Temple's bound for HeH₅⁶⁺ as a piece of the body-centred cubic lattice

Nuclei 1–6, of charges 1, 2, 1, 1, 1, 1, are fixed at (0,1,2), (1,0,1), (2,1,0), (3,0,1), (4,1,0) and (5,2,1), in units of 0.8/√3. An electron in ℝ³, at distances r₁, …, r₆ from them, has H = −½Δ − 1/r₁ − 2/r₂ − 1/r₃ − 1/r₄ − 1/r₅ − 1/r₆ in atomic units. We enclose its ground energy E from a trial function's mean ⟨H⟩ and variance σ².

Bounds are rounded outwards (lower ones down, upper ones up), and gaps come from the printed numbers. Each basis's ⟨H⟩ and Eckart's numerator are rounded up, and ρ and Eckart's denominator down.

The point group is C₁, and no two sites are equivalent. The distances, which the sums use unrounded, are
site | to 1 | to 2 | to 3 | to 4 | to 5 | to 6 | others' charge/distance, summed | ⟨H⟩ in its 1s orbital
1 | 0 | 0.8 | 1.31 | 1.53 | 2.07 | 2.4 | 4.82 | −4.17
2 | 0.8 | 0 | 0.8 | 0.924 | 1.53 | 2.07 | 4.72 | −6.37
3 | 1.31 | 0.8 | 0 | 0.8 | 0.924 | 1.53 | 6.25 | −4.85
4 | 1.53 | 0.924 | 0.8 | 0 | 0.8 | 1.31 | 6.08 | −4.81
5 | 2.07 | 1.53 | 0.924 | 0.8 | 0 | 0.8 | 5.37 | −4.46
6 | 2.4 | 2.07 | 1.53 | 1.31 | 0.8 | 0 | 4.05 | −3.83

If ρ is at most the next level, then ⟨(H−E)(H−ρ)⟩ ≥ 0, so E ≥ ⟨H⟩ − σ²/(ρ − ⟨H⟩) once ⟨H⟩ < ρ. Birman–Schwinger with N Sturmian shells on each of the 6 sites and a bounded tail certifies these floors under the first three levels:
N | lowest | second | third | time
2 | −7.71 | −6.02 | −4.95 | 40 ms
4 | −6.99 | −5.23 | −3.98 | 70 ms
6 | −6.92 | −5.14 | −3.92 | 0.3 s
8 | −6.899 | −5.119 | −3.908 | 3.5 s
So take ρ = −5.12.

As a first trial function u, add up
2e^(−5r₁²);
2e^(−0.6r₂²) + 10e^(−5r₂²);
e^(−0.6r₃²) + 5e^(−5r₃²);
e^(−0.6r₄²) + 4e^(−5r₄²);
2e^(−5r₅²).
With T = −½Δ and V = T − H, normalized u has ⟨T⟩ = 2.04, ⟨V⟩ = 8.65, ‖Tu‖² = 14.99, 2⟨Tu,Vu⟩ = 54.37 and ⟨V²⟩ = 89.57. So ⟨H⟩ is in [−6.61, −6.60] and σ² = ‖Hu‖² − ⟨H⟩² ≈ 14.99 − 54.37 + 89.57 − 43.64, from unrounded integrals, is at most 6.55, which gives E ≥ −6.61 − 6.55/1.48 ≥ −11.1.

Now give each site Gaussians with exponents 0.12×2.5ʲ, j = 0–31 for s, 1–10 for p, 1–6 for d and 2–4 for f; the interval integrals take 30 s. Temple uses the Ritz vector, and Lehmann's bound is Temple's maximized over the basis, which grows in j or in angular momentum, whichever gives the smaller σ². The split is the percentage of σ² within 0.05 of a site, from 0.05 to 0.5, and beyond 0.5 (uncertified).
basis | size | ⟨H⟩ | σ² ≤ | split | Temple | Lehmann | its gap/(−E)
s, j≤3 | 24 | −6.695 | 5.42 | 35/53/12 | −10.14 | −9.14 | 36%
s, j≤6 | 42 | −6.837 | 3.20 | 76/19/5 | −8.71 | −8.00 | 17%
s, j≤10 | 66 | −6.841 | 0.916 | 58/27/15 | −7.38 | −7.30 | 6.7%
s, j≤15 | 96 | −6.841 | 0.440 | 14/55/31 | −7.10 | −7.08 | 3.5%
sp, j≤15 | 276 | −6.8844 | 0.0686 | 83/11/6 | −6.924 | −6.914 | 0.43%
sp, j≤20 | 306 | −6.88449 | 0.0177 | 34/44/22 | −6.8946 | −6.8936 | 0.13%
spd, j≤20 | 486 | −6.88494 | 0.00613 | 92/6/2 | −6.8885 | −6.8882 | 0.047%
spd, j≤25 | 516 | −6.884948 | 0.00108 | 57/31/12 | −6.88556 | −6.88551 | 0.0082%
spd, j≤31 | 552 | −6.884948 | 0.000535 | 14/62/24 | −6.88526 | −6.88521 | 0.0038%
spdf, j≤31 | 678 | −6.884953 | 0.000194 | 22/53/25 | −6.88507 | −6.88506 | 0.0016%
In the last row Temple's bound is 0.000194/1.76 ≈ 0.00011 under ⟨H⟩, and beats the Sturmian floor −6.899.

Raising the top exponent from 1.1×10⁷ to 1.1×10⁹ divides σ² by 5.7 and lifts Temple's bound by 0.0029, while the unrounded ⟨H⟩ moves by less than 10⁻⁹. A missing cusp costs variance in proportion to (charge × ψ)² at the site. The best ψ has |ψ| = 0.36 at {1}, |ψ| = 1.5 at {2}, |ψ| = 0.76 at {3}, |ψ| = 0.66 at {4}, |ψ| = 0.32 at {5} and |ψ| = 0.095 at {6}, which, counting every site, predicts shares of 1%, 88%, 6%, 4%, 1% and <1%; within 0.05 of the sites, the row spd, j≤20 has 1%, 88%, 6%, 4%, 1% and <1%. In the row s, j≤6, Lehmann's vector cuts Temple's error, measured from −6.884953, 1.6-fold although only 73% of it is the wanted state; 25% is the last row's second Ritz state, at −5.11.

Leaving out some of the 678 functions moves the two unrounded bounds as follows:
left out | ⟨H⟩ rises by | Lehmann falls by
j>10 | 1.8×10⁻⁵ | 0.16
exponents up to 0.3 | 1.6×10⁻⁶ | 1.0×10⁻⁵
p | 0.00077 | 0.017
d | 0.00020 | 0.0035
f | 5.5×10⁻⁶ | 0.00015
those on {1} | 0.0017 | 0.0076
those on {2} | 0.076 | 0.061
those on {3} | 0.0063 | 0.076
those on {4} | 0.0048 | 0.022
those on {5} | 0.0011 | 0.0022
those on {6} | 0.00011 | 0.00059

With ρ = −6.02 from N = 2, Temple's last gap would be 0.00022 in place of 0.00011. Lehmann's method with two levels under ρ = −3.91 gives E ≥ −6.88502. Its floor for the second level, with the second Ritz value, puts that level in [−5.105192, −5.105100], which is [1.77976, 1.77992] above E. By Eckart's inequality, at most (⟨H⟩ − E)/(ρ − E) ≤ 6.7×10⁻⁵/1.76 ≤ 3.9×10⁻⁵ of the last Ritz vector's squared norm lies outside the true state. Altogether −6.88502 ≤ E ≤ −6.884953.